Seven quantum particles joined as a network of 12 bonds: bounds from springs

Seven distinguishable particles of mass 1 move in the three-dimensional continuum at zero total momentum. They are bonded along 14, 15, 17, 24, 25, 26, 34, 35, 36, 46, 47, 57, and H = Σpᵢ²/2mᵢ + Σ_bonds v(r), with ħ = 1. Bound the ground-state energy E for v = ln r and v = r⁴.

Bounds are rounded outwards (lower ones down, upper ones up), and the constants in their formulas in the safe direction; error margins can move even an exact value by one in its last digit. Percentages come from the printed numbers.

If the kinetic energy is at least Σap², with each p conjugate to its bond, then E is at least the sum of the lowest levels e(a) of ap² + v. The naive split divides each particle's 1/2m equally among its bonds. Any springs kr²/2 on the bonds give a split that wastes nothing: if their ground state has ⟨r²⟩ = (3/2)D on a bond, then a = kD²/2 and p = Σₗ⟨rₗ·r⟩pₗ/⟨r²⟩ (optimized Hall–Post). In the tables D, a and e are rounded down in turn, and sums count each bond of a row. For k = 1 the normal modes' z = ω² solve (z − 3)(z − 4)(z − 5)(z³ − 12z² + 42z − 42) = 0, and are 1.74, 3, 3.66, 4, 5, 6.60, so Σω = ΣD ≈ 11.77.
bonds | naive a | D | a
14, 47 | 1/6 + 1/10 = 4/15 | 0.959868 | 0.460673
15, 57 | 1/6 + 1/8 = 7/24 | 0.977625 | 0.477875
17 | 1/6 + 1/6 = 1/3 | 0.999999 | 0.499999
24, 34 | 1/6 + 1/10 = 4/15 | 0.945766 | 0.447236
25, 35 | 1/6 + 1/8 = 7/24 | 1.006415 | 0.506435
26, 36 | 1/6 + 1/6 = 1/3 | 1.024172 | 0.524464
46 | 1/10 + 1/6 = 4/15 | 0.941347 | 0.443067

For v = ln r, scaling gives e(a) ≥ 1.04433 + (ln a)/2. The best springs obey k ∝ 1/D, solved by iteration (0.06 s) and rounded.
bond | naive e | e at k = 1 | tuned k | D | a | e
14 (×2) | 0.3834 | 0.65679 | 0.98 | 0.97441 | 0.46524 | 0.66172
15 (×2) | 0.4282 | 0.67512 | 0.96 | 1.00044 | 0.48042 | 0.67778
17 | 0.4950 | 0.69775 | 0.93 | 1.02597 | 0.48946 | 0.68710
24 (×2) | 0.3834 | 0.64199 | 1 | 0.96016 | 0.46095 | 0.65709
25 (×2) | 0.4282 | 0.70415 | 0.92 | 1.04048 | 0.49799 | 0.69574
26 (×2) | 0.4950 | 0.72164 | 0.9 | 1.06232 | 0.50783 | 0.70552
46 | 0.3834 | 0.63731 | 1 | 0.95665 | 0.45758 | 0.65342
Summing over bonds gives E ≥ 5.1148 (naive), 8.13444 (k = 1) and 8.13622 (tuned k). Parabolas α + 0.485 kr²/2 that touch v lie above it, so envelope theory gives Σα + (3/2)Σω ≤ −1.3723 + 17.2329 × √0.485, and E ≤ 10.6291. A Gaussian with variances sD has ⟨H⟩ ≤ 4.3083/s + 6 ln s + 4.4026, so E ≤ 8.4154 at s = 0.718. Write it as exp(−ρ²/4s). Any function of this hyperradius ρ sees at most −0.95740∇² + 12 ln ρ − 12.600 in 18 dimensions, the operator that reproduces those terms, so E ≤ 8.3602.
Thus 8.13622 ≤ E ≤ 8.3602. Relative to ⟨T⟩ = 6, the three splits fall short by 54%, 3.8% and 3.7%, and the envelope misses by 38%. Tuning the springs closes under 1% of the gap left at k = 1.

For v = r⁴, scaling gives e(a) ≥ 3.79967 a^(2/3). The best springs obey k ∝ D, solved by iteration (0.06 s) and rounded.
bond | naive e | e at k = 1 | tuned k | D | a | e
14 (×2) | 1.574 | 2.26642 | 0.95 | 0.982251 | 0.458288 | 2.25859
15 (×2) | 1.671 | 2.32249 | 0.96 | 0.996208 | 0.476366 | 2.31760
17 | 1.826 | 2.39363 | 0.98 | 1.016657 | 0.506459 | 2.41421
24 (×2) | 1.574 | 2.22213 | 0.94 | 0.967816 | 0.440233 | 2.19887
25 (×2) | 1.671 | 2.41413 | 0.98 | 1.020156 | 0.509951 | 2.42529
26 (×2) | 1.826 | 2.47109 | 1 | 1.034526 | 0.535122 | 2.50446
46 | 1.574 | 2.20830 | 0.93 | 0.964046 | 0.432163 | 2.17192
Summing over bonds gives E ≥ 20.032 (naive), 27.99445 (k = 1) and 27.99575 (tuned k). Parabolas α + 3.38 kr²/2 that touch v lie below it, so envelope theory gives Σα + (3/2)Σω ≥ −7.970 + 17.339 × √3.38, and E ≥ 23.907. A Gaussian with variances sD has ⟨H⟩ ≤ 4.3350/s + 179.60 s², so E ≤ 28.349 at s = 0.229. Functions of its hyperradius see at most −0.96334∇² + 0.49889 ρ⁴ in 18 dimensions, so E ≤ 28.256.
Thus 27.99575 ≤ E ≤ 28.256. Relative to the best upper bound, the three splits fall short by 29%, 0.93% and 0.92%, and the envelope misses by 15%. Tuning the springs closes under 1% of the gap left at k = 1.